H in a magnetic field of 2 and in a tube of radius 1: a lower bound from the local energy, built term by term

An electron moves at distance r from a charge 1 fixed at the origin, and at distance ρ from the z axis. A magnetic field of strength 2 is parallel to z. In the symmetric gauge, and with spin left out, it adds 2²/8 times the squared distance from the axis. A hard wall confines it to ρ ≤ 1. E is the lowest level with angular momentum 0 about the z axis. In atomic units
  H = −∇²/2 + V, with V = ρ²/2 − 1/r.
A large variational calculation gives E ≈ 1.37951 (computed). The task is to prove a lower bound without a basis set.

The configurations are 0 ≤ ρ ≤ r with ρ ≤ 1. The lowest state is unique and has no nodes, so it is a function of r and ρ. With Δ = ∇²,
  |∇r|² = 1, |∇ρ|² = 1, ∇r·∇ρ = ρ/r, Δr = 2/r, Δρ = 1/ρ.

The local energy of φ = exp(−S) is
  W = Hφ/φ = V + ΔS/2 − |∇S|²/2.
For any state ψ of this form, integration by parts gives ⟨ψ|H − W|ψ⟩ = ∫|∇ψ − ψ∇φ/φ|²/2 ≥ 0, so E ≥ inf W (Barta's inequality). Here S must be finite inside the region. It may have cusps, but no kink across a surface, which would add a delta function to W. W is concave in the coefficients of S, so optimizing them is a convex problem with one constraint for each configuration, and only a few constraints are active. Adding a multiple of f to S changes W at the rate Δf/2 − ∇S·∇f. It can raise the best bound by at most its coefficient times the sum of these rates, weighted by the active constraints' Lagrange multipliers. Limits are for ε → 0⁺. Where W diverges, the constraint is that its leading coefficient is not negative, and the rates are those of that coefficient. The rates use the printed coefficients. Multipliers and optimized values are only computed. The multipliers add up to 1, apart from those where W diverges, and negligible ones are left out. “Proved” means that W ≥ the bound, with its denominators cleared, was verified rigorously for all configurations by Bernstein subdivision. Proved bounds are rounded down, and the gaps and their percentages come from the bounds and E as printed.

Start with S = αr + β ln(1 − ρ²), for which
  W = (α − 1)/r − α²/2 + ρ²/2 − 2β/(1 − ρ²) + 2αβρ²/(r(1 − ρ²)) − 2(β² + β)ρ²/(1 − ρ²)².
With β = −0.97 and α = 1, E ≥ 0.93 is proved, which leaves a gap of 0.45 to the computed E.
At the optimum, the active constraints are:
  (1) r = 0.56, ρ = 0.56 (perpendicular to the axis): multiplier 1
  (2) r = ε, ρ = 0 (at the origin, along the axis): εW → α − 1, multiplier 0.82
Constraint (1) lies on r = ρ, where
  W = (α − 1)/ρ + ρ²/2 − 2β/(1 − ρ²) − 2βρ²/(1 − ρ²)² − (α − 2βρ/(1 − ρ²))²/2.

Each new term comes from a scan of simple ones, with constants sized from the variational wave function. Every candidate in turn is added, with all the coefficients roughly optimized, and one is picked by how much of the gap it closes, with a penalty for a long Δf. The other candidates shown are sampled afterwards, favouring those that gain, but leaving out any that beat it or nearly tie. Pairs of the candidates shown are tried too, though some may be skipped. A pair is kept only if it looks clearly better than those tried that include the term picked and have no tiny coefficient. The search also tries dropping a term that it added earlier, or changing any constant in it. These tries are reported only when they are adopted.

Round 1. About 70 candidates are tried for a term γf, including these:
  f = r²/(0.5 + r²), Δf = −4(2r² − 3)/(1 + 2r²)³.
  f = ρ³/r², Δf = 9ρ/r² − 10ρ³/r⁴.
  f = ρ²/(0.5 + r²), Δf = 4/(0.5 + r²) − 14ρ²/(0.5 + r²)² + 8r²ρ²/(0.5 + r²)³.
  f = r²/(0.2 + r²), Δf = −10(5r² − 3)/(1 + 5r²)³.
  f = rρ², Δf = 4r + 6ρ²/r. It makes ε²W → −γ²/2 at r = 1/ε + 0.5, ρ = 0.5, so γ = 0.
  f = r²/(0.2 + r), Δf = 6/(0.2 + r) − 6r/(0.2 + r)² + 2r²/(0.2 + r)³.
  f = r/(0.2 + ρ²), Δf = 2/(r(0.2 + ρ²)) − 4r/(0.2 + ρ²)² − 4ρ²/(r(0.2 + ρ²)²) + 8rρ²/(0.2 + ρ²)³. It makes ε²W → −80000γ²/6561 at r = 1/ε + 0.5, ρ = 0.5, so γ = 0.
With all the coefficients optimized again:
  f | rates at (1), (2) | weighted sum | best γ | bound
  r²/(0.5 + r²) | −1.1, 0 | −1.1 | −0.081 | 0.99
  ρ³/r² | −3.5, 0 | −3.5 | −0.095 | 1.10
  ρ²/(0.5 + r²) | −2.3, 0 | −2.3 | −0.14 | 1.18
  r²/(0.2 + r²) | −1.8, 0 | −1.8 | −0.034 | 0.99
  r²/(0.2 + r) | −0.65, 0 | −0.65 | −0.053 | 0.97
Keep ρ²/(0.5 + r²), so that S = αr + β ln(1 − ρ²) + γρ²/(0.5 + r²).
With γ = −0.14, β = −0.98 and α = 1.1, E ≥ 1.176 is proved, which leaves a gap of 0.20.
At the optimum, the active constraints are:
  (1) r = 0.42, ρ = 0 (along the axis): W = −α²/2 + 50α/21 − 2β + 5000γ/1691 − 50/21, multiplier 0.37
  (2) r = 0.725, ρ = 0.725 (perpendicular to the axis): multiplier 0.33
  (3) r = 0.327, ρ = 0.327 (perpendicular to the axis): multiplier 0.3
Constraint (1) lies on ρ = 0, where
  W = (α − 1)/r − α²/2 − 2β + 2γ/(0.5 + r²).

Round 2. About 70 candidates are tried for a term δf, including these:
  f = ρ³/(0.5 + r)², Δf = 9ρ/(0.5 + r)² − 16ρ³/(r(0.5 + r)³) + 6ρ³/(0.5 + r)⁴.
  f = ρ²/(r(0.2 + r)), Δf = 4/(r(0.2 + r)) − 4ρ²/(r³(0.2 + r)) − 4ρ²/(r²(0.2 + r)²) + 2ρ²/(r(0.2 + r)³).
  f = ρ⁴/r², Δf = 16ρ²/r² − 14ρ⁴/r⁴.
  f = r²ρ²/(0.5 + r²), Δf = 4r²/(0.5 + r²) + 14ρ²/(0.5 + r²) − 22r²ρ²/(0.5 + r²)² + 8r⁴ρ²/(0.5 + r²)³.
  f = ρ²/(0.5 + ρ²), Δf = −8(2ρ² − 1)/(1 + 2ρ²)³.
  f = ln(0.2 + r), Δf = 2/(r(0.2 + r)) − 1/(0.2 + r)².
  f = ln(0.5 + r), Δf = 2/(r(0.5 + r)) − 1/(0.5 + r)².
With all the coefficients optimized again:
  f | rates at (1), (2), (3) | weighted sum | best δ | bound
  ρ³/(0.5 + r)² | 0, −2.1, 0.28 | −0.61 | −0.10 | 1.210
  ρ²/(r(0.2 + r)) | 7.7, −2.4, −6.2 | 0.20 | no gain (meaning under about 1% of what is left to gain)
  ρ⁴/r² | 0, −4.8, −0.11 | −1.6 | −0.032 | 1.209
  r²ρ²/(0.5 + r²) | 0.52, −2.2, 0.91 | −0.26 | −0.027 | 1.187
  ρ²/(0.5 + ρ²) | 4, −2.8, 0.25 | 0.63 | 0.16 | 1.228
  ln(0.2 + r) | 0.77, −3.4, 0.79 | −0.60 | −0.026 | 1.197
  ln(0.5 + r) | 0.80, −2.5, 0.92 | −0.25 | −0.10 | 1.204
Keep ρ²/(0.5 + ρ²), so that S = αr + β ln(1 − ρ²) + γρ²/(0.5 + r²) + δρ²/(0.5 + ρ²).
With δ = 0.16, γ = −0.3, β = −0.99 and α = 1.1, E ≥ 1.226 is proved, which leaves a gap of 0.15.
At the optimum, the active constraints are:
  (1) r = 0.45, ρ = 0.326 (at 46° to the axis): multiplier 0.88
  (2) r = 0.814, ρ = 0.814 (perpendicular to the axis): multiplier 0.12

Round 3. About 70 candidates are tried for a term ηf, including these:
  f = ρ, Δf = 1/ρ. It makes εW → η/2 at r = 0.5 + ε, ρ = ε, so η ≥ 0.
  f = r²/(2 + r²), Δf = −4(r² − 6)/(2 + r²)³.
  f = ρ²/(0.2 + ρ²), Δf = −20(5ρ² − 1)/(1 + 5ρ²)³.
  f = r²/(2 + r), Δf = 6/(2 + r) − 6r/(2 + r)² + 2r²/(2 + r)³.
  f = r³, Δf = 12r. It makes ε⁴W → −9η²/2 at r = 1/ε, ρ = 0, so η = 0.
  f = ρ⁴/(0.5 + r)⁴, Δf = 16ρ²/(0.5 + r)⁴ − 40ρ⁴/(r(0.5 + r)⁵) + 20ρ⁴/(0.5 + r)⁶.
One more from the sample is left out, because its weighted sum of rates is unreliable.
With all the coefficients optimized again:
  f | rates at (1), (2) | weighted sum | best η | bound
  ρ | 0.11, −5.2 | −0.53 | no gain
  r²/(2 + r²) | 0.50, −2.1 | 0.19 | 0.22 | 1.250
  ρ²/(0.2 + ρ²) | −0.68, −2.8 | −0.93 | −0.021 | 1.241
  r²/(2 + r) | 0.49, −2.1 | 0.18 | 0.38 | 1.264
  ρ⁴/(0.5 + r)⁴ | 0.40, −1.7 | 0.15 | 0.11 | 1.237
Keep r²/(2 + r), so that S = αr + β ln(1 − ρ²) + γρ²/(0.5 + r²) + δρ²/(0.5 + ρ²) + ηr²/(2 + r).
With η = 0.4, δ = 0.11, γ = −0.28, β = −0.947 and α = 1.016, E ≥ 1.263 is proved, which leaves a gap of 0.12.
At the optimum, the active constraints are:
  (1) r = 0.7, ρ = 0.37 (at 32° to the axis): multiplier 0.43
  (2) r = 0.744, ρ = 0.744 (perpendicular to the axis): multiplier 0.28
  (3) r = 0.28, ρ = 0.15 (at 32° to the axis): multiplier 0.16
  (4) r = 0.19, ρ = 0.19 (perpendicular to the axis): multiplier 0.13

Round 4. About 70 candidates are tried for a term ζf, including these:
  f = r³. It makes ε⁴W → −9ζ²/2 at r = 1/ε, ρ = 0, so ζ = 0.
  f = r², Δf = 6. It makes ε²W → −2ζ² at r = 1/ε, ρ = 0, so ζ = 0.
  f = ρ⁴/(2 + r)³, Δf = 16ρ²/(2 + r)³ − 30ρ⁴/(r(2 + r)⁴) + 12ρ⁴/(2 + r)⁵.
  f = ρ⁴/(2 + r)⁴, Δf = 16ρ²/(2 + r)⁴ − 40ρ⁴/(r(2 + r)⁵) + 20ρ⁴/(2 + r)⁶.
  f = ρ⁶/r⁵, Δf = 36ρ⁴/r⁵ − 40ρ⁶/r⁷.
  f = ρ³/(2 + r)², Δf = 9ρ/(2 + r)² − 16ρ³/(r(2 + r)³) + 6ρ³/(2 + r)⁴.
With all the coefficients optimized again:
  f | rates at (1), (2), (3), (4) | weighted sum | best ζ | bound
  ρ⁴/(2 + r)³ | 0.037, −0.15, 0.013, 0.020 | −0.021 | −1.6 | 1.294
  ρ⁴/(2 + r)⁴ | 0.013, −0.058, 0.0057, 0.0085 | −0.0086 | −4.9 | 1.293
  ρ⁶/r⁵ | 1.2, −6.9, 3.5, −12 | −2.4 | no gain
  ρ³/(2 + r)² | 0.13, −0.52, 0.11, 0.12 | −0.057 | −0.69 | 1.286
Keep ρ⁴/(2 + r)³, so that S = αr + β ln(1 − ρ²) + γρ²/(0.5 + r²) + δρ²/(0.5 + ρ²) + ηr²/(2 + r) + ζρ⁴/(2 + r)³.
With ζ = −1.6, η = 0.4, δ = 0.08, γ = −0.25, β = −0.998 and α = 1.011, E ≥ 1.289 is proved, which leaves a gap of 0.091.
At the optimum, the active constraints are:
  (1) r = 0.646, ρ = 0.393 (at 37° to the axis): multiplier 0.59
  (2) r = 0.21, ρ = 0.21 (perpendicular to the axis): multiplier 0.2
  (3) r = 0.76, ρ = 0.76 (perpendicular to the axis): multiplier 0.15
  (4) r = 1/ε + 0.13, ρ = 0.13 (far away, along the axis): multiplier 0.06
  (5) r = 1, ρ = 1 − ε (at the wall, perpendicular to the axis): ε²W → −β²/2 − β/2, multiplier 0.9
Constraint (4) lies on r = 1/ε + ρ, where
  W → −(α + η)²/2 + ρ²/2 − 2β/(1 − ρ²) − 2βρ²/(1 − ρ²)² + 2δ/(0.5 + ρ²) − 6δρ²/(0.5 + ρ²)² + 4δρ⁴/(0.5 + ρ²)³ − (2βρ/(1 − ρ²) − 2δρ/(0.5 + ρ²) + 2δρ³/(0.5 + ρ²)²)²/2.

Round 5. About 60 candidates are tried for a term κf, including these:
  f = ρ²/(2 + r)², Δf = 4/(2 + r)² − 12ρ²/(r(2 + r)³) + 6ρ²/(2 + r)⁴.
  f = r³. It makes ε⁴W → −9κ²/2 at r = 1/ε, ρ = 0, so κ = 0.
  f = ρ²/(r(2 + r)), Δf = 4/(r(2 + r)) − 4ρ²/(r³(2 + r)) − 4ρ²/(r²(2 + r)²) + 2ρ²/(r(2 + r)³).
  f = ρ²/(0.2 + ρ²).
  f = r²ρ²/(2 + r²), Δf = 4r²/(2 + r²) + 14ρ²/(2 + r²) − 22r²ρ²/(2 + r²)² + 8r⁴ρ²/(2 + r²)³.
  f = ρ⁴/r².
With all the coefficients optimized again:
  f | rates at (1), (2), (3), (4), (5) | weighted sum | best κ | bound
  ρ²/(2 + r)² | 0.0752, 0.190, −0.586, 0, 0 | −0.0055 | −0.85 | 1.298
  ρ²/(r(2 + r)) | 0.24, −0.96, −1.4, 0, 0 | −0.26 | −0.0098 | 1.297
  ρ²/(0.2 + ρ²) | −1.5, 2.3, −2.6, 6.8, 0 | −0.41 | −0.0093 | 1.297
  r²ρ²/(2 + r²) | 0.36, 0.16, −1.3, 1.9, 0 | 0.16 | 0.40 | 1.341
  ρ⁴/r² | 1.42, 0.414, −5.95, 0, 0 | 0.028 | no gain
Keep r²ρ²/(2 + r²), so that S = αr + β ln(1 − ρ²) + γρ²/(0.5 + r²) + δρ²/(0.5 + ρ²) + ηr²/(2 + r) + ζρ⁴/(2 + r)³ + κr²ρ²/(2 + r²).
With κ = 0.4, ζ = −5.9, η = 0.54, δ = −0.065, γ = −0.113, β = −0.998 and α = 1.007, E ≥ 1.338 is proved, which leaves a gap of 0.042.
At the optimum, the active constraints are:
  (1) r = 0.79, ρ = 0.58 (at 47° to the axis): multiplier 0.5
  (2) r = 0.26, ρ = 0.26 (perpendicular to the axis): multiplier 0.32
  (3) r = 0.53, ρ = 0 (along the axis): multiplier 0.13
  (4) r = 1/ε, ρ = 0 (far away, along the axis): W → −α²/2 − αη − η²/2 − 2β + 4δ + 2κ, multiplier 0.03
  (5) r = 0.89, ρ = 0.89 (perpendicular to the axis): multiplier 0.02

Round 6. About 50 candidates are tried for a term νf, including these:
  f = ρ⁴/(r³(2 + r)), Δf = 16ρ²/(r³(2 + r)) − 18ρ⁴/(r⁵(2 + r)) − 4ρ⁴/(r⁴(2 + r)²) + 2ρ⁴/(r³(2 + r)³).
  f = ρ²/(2 + r), Δf = 4/(2 + r) − 6ρ²/(r(2 + r)²) + 2ρ²/(2 + r)³.
  f = r²/(0.2 + r²).
Two more from the sample are left out, because their weighted sums of rates are unreliable.
With all the coefficients optimized again:
  f | rates at (1), (2), (3), (4), (5) | weighted sum | best ν | bound
  ρ⁴/(r³(2 + r)) | 0.13, −2.7, 0, 0, −2.9 | −0.86 | −0.0031 | 1.343
  ρ²/(2 + r) | −0.37, 0.41, 0.79, 0, −4.6 | −0.043 | −0.33 | 1.348
  r²/(0.2 + r²) | −1.2, 3.4, −0.53, 0, −3.5 | 0.35 | 0.0038 | 1.342
Keep ρ²/(2 + r), so that S = αr + β ln(1 − ρ²) + γρ²/(0.5 + r²) + δρ²/(0.5 + ρ²) + ηr²/(2 + r) + ζρ⁴/(2 + r)³ + κr²ρ²/(2 + r²) + νρ²/(2 + r).
With ν = −0.3, κ = 0.48, ζ = −5.2, η = 0.6, δ = −0.044, γ = −0.06, β = −0.9906 and α = 1, E ≥ 1.346 is proved, which leaves a gap of 0.034.

In all, S = r − 0.9906 ln(1 − ρ²) − 0.06ρ²/(0.5 + r²) − 0.044ρ²/(0.5 + ρ²) + 0.6r²/(2 + r) − 5.2ρ⁴/(2 + r)³ + 0.48r²ρ²/(2 + r²) − 0.3ρ²/(2 + r)
gives E ≥ 1.346. The gap is 7.5% of the first one. Optimized, all the terms give 1.348, and leaving out one that was added earlier would give:
  without ρ²/(0.5 + r²): 1.340
  without ρ²/(0.5 + ρ²): 1.337
  without r²/(2 + r): 1.272
  without ρ⁴/(2 + r)³: 1.295
  without r²ρ²/(2 + r²): 1.295